A particle in a wavy disc with the harmonics 1, 2 and 6

A hard wall follows (1.5ρ cos t, ρ sin t), with ρ = 1 + 0.15 cos t − 0.2 cos 2t + 0.02 cos 6t. Bound the lowest eigenvalue λ of the continuum −∇² inside.

Bounds, including those on the sums u and v, are rounded outwards (lower ones down, upper ones up). Percentages come from the printed bounds.

The area is 1.547175π, so Faber–Krahn gives λ ≥ 3.737. In polar coordinates, these two sums solve −∇²ψ = k²ψ exactly, for k = 1.92 and 1.97:

u = J₀(1.92r) + 0.36 J₁(1.92r) cos θ + 0.05 J₂(1.92r) cos 2θ + 0.27 J₃(1.92r) cos 3θ − 0.9 J₄(1.92r) cos 4θ + 1.1 J₅(1.92r) cos 5θ
v = J₀(1.97r) + 0.37 J₁(1.97r) cos θ + 0.02 J₂(1.97r) cos 2θ + 0.22 J₃(1.97r) cos 3θ − 0.82 J₄(1.97r) cos 4θ + 0.72 J₅(1.97r) cos 5θ + 0.11 J₆(1.97r) cos 6θ

Along the part of the wall that symmetry doesn't repeat, with each term rounded to four decimals and left out if that gives zero:

t | r, θ | u on the wall | v on the wall
0° | 1.455, 0.0° | −0.1824 + 0.1483 + 0.0239 + 0.0733 − 0.0953 + 0.0349 = 0.0027 | −0.2115 + 0.1433 + 0.0096 + 0.0627 − 0.0941 + 0.0255 + 0.0010 = −0.0635
15° | 1.430, 10.1° | −0.1624 + 0.1514 + 0.0222 + 0.0612 − 0.0686 + 0.0206 = 0.0244 | −0.1921 + 0.1471 + 0.0090 + 0.0524 − 0.0678 + 0.0150 + 0.0004 = −0.0360
30° | 1.406, 21.1° | −0.1420 + 0.1485 + 0.0174 + 0.0310 − 0.0086 − 0.0079 = 0.0384 | −0.1723 + 0.1450 + 0.0071 + 0.0265 − 0.0085 − 0.0058 − 0.0005 = −0.0085
45° | 1.410, 33.7° | −0.1456 + 0.1316 + 0.0090 − 0.0132 + 0.0607 − 0.0299 = 0.0126 | −0.1758 + 0.1284 + 0.0037 − 0.0113 + 0.0600 − 0.0219 − 0.0008 = −0.0177
60° | 1.369, 49.1° | −0.1101 + 0.1091 − 0.0033 − 0.0547 + 0.0752 − 0.0111 = 0.0051 | −0.1411 + 0.1072 − 0.0013 − 0.0469 + 0.0744 − 0.0081 + 0.0003 = −0.0155
75° | 1.262, 68.1° | −0.0092 + 0.0692 − 0.0157 − 0.0498 − 0.0025 + 0.0176 = 0.0096 | −0.0412 + 0.0691 − 0.0064 − 0.0429 − 0.0025 + 0.0129 + 0.0003 = −0.0107
90° | 1.180, 90.0° | 0.0742 − 0.0204 − 0.0475 = 0.0063 | 0.0423 − 0.0084 − 0.0473 − 0.0003 = −0.0137
105° | 1.181, 111.9° | 0.0733 − 0.0732 − 0.0147 + 0.0429 − 0.0020 − 0.0130 = 0.0133 | 0.0413 − 0.0738 − 0.0060 + 0.0370 − 0.0020 − 0.0096 + 0.0002 = −0.0129
120° | 1.197, 130.9° | 0.0563 − 0.1273 − 0.0030 + 0.0408 + 0.0479 + 0.0061 = 0.0208 | 0.0243 − 0.1281 − 0.0012 + 0.0353 + 0.0477 + 0.0045 + 0.0001 = −0.0174
135° | 1.140, 146.3° | 0.1171 − 0.1670 + 0.0076 + 0.0083 + 0.0296 + 0.0115 = 0.0071 | 0.0855 − 0.1691 + 0.0031 + 0.0072 + 0.0295 + 0.0085 − 0.0002 = −0.0355
150° | 1.044, 158.9° | 0.2212 − 0.1937 + 0.0131 − 0.0158 − 0.0031 + 0.0021 = 0.0238 | 0.1912 − 0.1977 + 0.0054 − 0.0137 − 0.0031 + 0.0015 − 0.0001 = −0.0165
165° | 1.004, 169.9° | 0.2661 − 0.2057 + 0.0158 − 0.0274 − 0.0203 − 0.0041 = 0.0244 | 0.2371 − 0.2106 + 0.0065 − 0.0238 − 0.0203 − 0.0030 + 0.0001 = −0.0140
180° | 1.005, 180.0° | 0.2646 − 0.2089 + 0.0168 − 0.0318 − 0.0269 − 0.0066 = 0.0072 | 0.2355 − 0.2138 + 0.0070 − 0.0277 − 0.0269 − 0.0048 + 0.0001 = −0.0306

A fine grid with a bound on the second derivative proves u ≥ 0.0025 and v ≤ −0.0083 on the whole wall. As v(0) = 1, a nodal domain of v lies inside, so λ ≤ 1.97² = 3.8809. If u were negative somewhere inside, that nodal domain would have the level 1.92², and so by Faber–Krahn an area of at least 1.568π. The area 1.547175π is too small. So u is positive, and by Barta λ ≥ 1.92² = 3.6864, which falls short of the first bound. Linear programs for the coefficients, which must leave a margin for the gaps in the grid, give:

highest order | lower | upper | gap/upper | time
0 | 2.73 | 5.76 | 53% | 0.2 s
1 | 3.38 | 4.18 | 19% | 0.4 s
2 | 3.44 | 4.02 | 14% | 0.3 s
4 | 3.62 | 3.87 | 6.5% | 0.5 s
7 | 3.736 | 3.805 | 1.8% | 0.7 s
11 | 3.754 | 3.788 | 0.90% | 1.0 s
17 | 3.764 | 3.780 | 0.42% | 1.6 s

The best lower bound, 3.764, beats Faber–Krahn by 0.72%.